Order of two Bloch levels at Γ in a body-centred tetragonal lattice with space group I4̄

A particle in the infinite continuum has H = −∇² + V, with

V = −0.2 C₁ + 0.1 C₂ − 0.3 C₃
C₁ = cos x cos z + cos y cos z
C₂ = cos x sin z − cos y sin z
C₃ = sin x sin y sin 2z

The coordinates are the phases bᵢ·r of the conventional cell's reciprocal basis, so ∇² = ∂x² + ∂y² + 0.25∂z², with energies in units of ħ²b₁²/2m. Reciprocal vectors G = (h, j, l) have integer entries with h + j + l even, and |G|² = h² + j² + 0.25l².

At Bloch vector k = (0, 0, 0), sector A is odd under (x, y, z) → (−y, x, −z). Sector B is even under (−y, x, −z). Bound their lowest levels, E_A and E_B, and Δ = E_B − E_A.

Bounds are rounded outwards (lower ones down, upper ones up). Percentages, and bounds on Δ for this V, come from the printed numbers.

Term by term V ≥ −(0.2×2 + 0.1×2 + 0.3×1) = −0.9, and subdividing the cell proves V ≥ v = −0.401.

Sector A has symmetrized waves of kinetic energy 1, 1.25, 1.25, …, of which 15 are needed.

function | kinetic energy t | mean square
f₁ = sin 2z | 1 | 1/2
f₂ = cos x cos z − cos y cos z | 1.25 | 1/2
f₃ = cos x sin z + cos y sin z | 1.25 | 1/2
f₄ = sin x sin y | 2 | 1/4
f₅ = cos x cos y sin 2z | 3 | 1/8
f₆ = cos x cos 3z − cos y cos 3z | 3.25 | 1/2
f₇ = cos x sin 3z + cos y sin 3z | 3.25 | 1/2
f₈ = cos 2x − cos 2y | 4 | 1
f₉ = cos 2x cos 2z − cos 2y cos 2z | 5 | 1/2
f₁₀ = cos 2x sin 2z + cos 2y sin 2z | 5 | 1/2
f₁₁ = cos(2x + y) cos z − cos(x − 2y) cos z | 5.25 | 1/2
f₁₂ = cos(2x − y) cos z − cos(x + 2y) cos z | 5.25 | 1/2
f₁₃ = sin x sin y cos 4z | 6 | 1/8
f₁₄ = cos(2x + y) cos 3z − cos(x − 2y) cos 3z | 7.25 | 1/2
f₁₅ = cos(2x − y) cos 3z − cos(x + 2y) cos 3z | 7.25 | 1/2

C₁f₁ = (1/2) f₃ + (1/2) f₇
C₂f₁ = (1/2) f₂ − (1/2) f₆
C₃f₁ = (1/2) f₄ − (1/2) f₁₃
Vf₁ = 0.05 f₂ − 0.1 f₃ − 0.15 f₄ − 0.05 f₆ − 0.1 f₇ + 0.15 f₁₃
C₁f₃ = (1/2) f₁ + f₅ + (1/4) f₁₀
C₂f₃ = (1/4) f₈ − (1/4) f₉
C₃f₃ = −(1/8) f₁₁ + (1/8) f₁₂ + (1/8) f₁₄ − (1/8) f₁₅
Vf₃ = −0.1 f₁ − 0.2 f₅ + 0.025 f₈ − 0.025 f₉ − 0.05 f₁₀ + 0.0375 f₁₁ − 0.0375 f₁₂ − 0.0375 f₁₄ + 0.0375 f₁₅

So f₁ has energy θ = 1, and squared couplings (after normalization) w₂ = 0.05² = 0.0025, w₃ = 0.1² = 0.01, w₄ = 0.15²/2 = 0.01125, w₆ = 0.05² = 0.0025, w₇ = 0.1² = 0.01 and w₁₃ = 0.15²/4 = 0.005625. Orthogonal to f₁ and f₃, H ≥ t + v ≥ 1.25 − 0.401 = 0.849. So E = 0.828 is a lower bound if the Schur complement of H − E on f₁ and f₃ is nonnegative. Each other function lowers that by at most the product of its couplings over t + v − E, which leaves 1/2 × [[a, b], [b, c]], with
a = 0.172 − 0.0025/0.021 − 0.01125/0.771 − 0.0125/2.021 − 0.005625/4.771 ≥ 0.0309
c = 0.422 − 0.01/1.771 − 0.00125/2.771 − 0.003125/3.771 − 0.0028125/4.021 − 0.0028125/6.021 ≥ 0.4139
b = −0.1
As a > 0 and ac ≥ b², E_A ≥ 0.828. From above, f₁ + u f₃ has energy (1 − 0.2 u + 1.25 u²)/(1 + u²), and u = 0.35 gives E_A ≤ 0.965.

Sector B starts at t = 0, 1, 1.25, …, of which 14 are needed.

function | t | mean square
g₁ = 1 | 0 | 1
g₂ = cos 2z | 1 | 1/2
g₃ = cos x cos z + cos y cos z | 1.25 | 1/2
g₄ = cos x sin z − cos y sin z | 1.25 | 1/2
g₅ = cos x cos y | 2 | 1/4
g₆ = cos x cos y cos 2z | 3 | 1/8
g₇ = sin x sin y sin 2z | 3 | 1/8
g₈ = cos 2x + cos 2y | 4 | 1
g₉ = cos 2x cos 2z + cos 2y cos 2z | 5 | 1/2
g₁₀ = cos 2x sin 2z − cos 2y sin 2z | 5 | 1/2
g₁₁ = cos(2x + y) sin z − cos(x − 2y) sin z | 5.25 | 1/2
g₁₂ = cos(2x − y) sin z − cos(x + 2y) sin z | 5.25 | 1/2
g₁₃ = cos(2x + y) sin 3z − cos(x − 2y) sin 3z | 7.25 | 1/2
g₁₄ = cos(2x − y) sin 3z − cos(x + 2y) sin 3z | 7.25 | 1/2

C₁g₁ = g₃
C₂g₁ = g₄
C₃g₁ = g₇
Vg₁ = −0.2 g₃ + 0.1 g₄ − 0.3 g₇
C₁g₃ = (1/2) g₁ + (1/2) g₂ + g₅ + g₆ + (1/4) g₈ + (1/4) g₉
C₂g₃ = (1/4) g₁₀
C₃g₃ = −(1/8) g₁₁ + (1/8) g₁₂ − (1/8) g₁₃ + (1/8) g₁₄
Vg₃ = −0.1 g₁ − 0.1 g₂ − 0.2 g₅ − 0.2 g₆ − 0.05 g₈ − 0.05 g₉ + 0.025 g₁₀ + 0.0375 g₁₁ − 0.0375 g₁₂ + 0.0375 g₁₃ − 0.0375 g₁₄

Here θ = 0, and w₃ = 0.2²/2 = 0.02, w₄ = 0.1²/2 = 0.005 and w₇ = 0.3²/8 = 0.01125. Keeping g₁ and g₃, with E = −0.0262 below 1 − 0.401:
a = 0.0262 − 0.005/0.8752 − 0.01125/2.6252 ≥ 0.0162
c = 0.6381 − 0.005/0.6252 − 0.01/1.6252 − 0.005/2.6252 − 0.0025/3.6252 − 0.0015625/4.6252 − (9/6400)/4.8752 − (9/6400)/6.8752 ≥ 0.62052
b = −0.1
As a > 0 and ac ≥ b², E_B ≥ −0.0262. From above, g₁ + u g₃ has energy (−0.2 u + 0.625 u²)/(1 + 0.5 u²), and u = 0.16 gives E_B ≤ −0.0157.

So far −0.9912 ≤ Δ ≤ −0.8437, which already puts B lower. Now let P project on a sector's n functions of least kinetic energy, listed above or not. Ritz's upper bound ignores the rest. Schur's lower bound keeps the couplings to them, but lowers V to −0.401 among them. Aronszajn's lowers W = V + 0.401 ≥ 0 to WP(PWP)⁻¹PW, and also bounds the second level, which Temple's inequality needs.

sector | n | Ritz (upper) | Schur | Aronszajn | Temple | (upper − best lower)/splitting | time
A | 1 | 1.00 | 0.78 | 0.81 | no bound | 20% | 4 ms
A | 3 | 0.958 | 0.934 | 0.936 | 0.859 | 2.3% | 4 ms
A | 8 | 0.9429 | 0.9412 | 0.9412 | 0.9198 | 0.18% | 4 ms
A | 18 | 0.941479 | 0.941407 | 0.941408 | 0.940049 | 0.0074% | 5 ms
A | 40 | 0.9414137 | 0.9414122 | 0.9414122 | 0.9413649 | 0.00016% | 9 ms
B | 1 | 0.000 | −0.033 | −0.031 | −0.061 | 3.2% | 4 ms
B | 4 | −0.0197 | −0.0242 | −0.0242 | −0.0319 | 0.47% | 4 ms
B | 9 | −0.023555 | −0.023611 | −0.023610 | −0.023844 | 0.0057% | 4 ms
B | 25 | −0.0236048 | −0.0236065 | −0.0236064 | −0.0236178 | 0.00017% | 6 ms

Hence −0.9650201 ≤ Δ ≤ −0.9650170, and B is lower. Among all the levels at this k (uncertified), E_A is band 2 and E_B is band 1.

First-order perturbation theory gives Δ = −1. Second order gives 1 − 0.0125/0.25 − 0.01125/1 − 0.0125/2.25 − 0.005625/5 ≈ 0.93207 for A, which is provably too low, by about 0.97% of |Δ|. For B it gives 0 − 0.025/1.25 − 0.01125/3 ≈ −0.02375, which is provably too low, by about 0.015% of |Δ|.

By Hellmann–Feynman, ⟨C⟩ is a level's slope in that term's amplitude. Every term has mean 0 in f₁ and g₁. The means in the converged states are uncertified, and the last column is proved.

term | mean in state A | in state B | Δ without the term
C₁ | 0.33 | 0.16 | [−0.986, −0.985]
C₂ | −0.16 | −0.08 | [−0.970, −0.969]
C₃ | 0.07 | 0.02 | [−0.972, −0.971]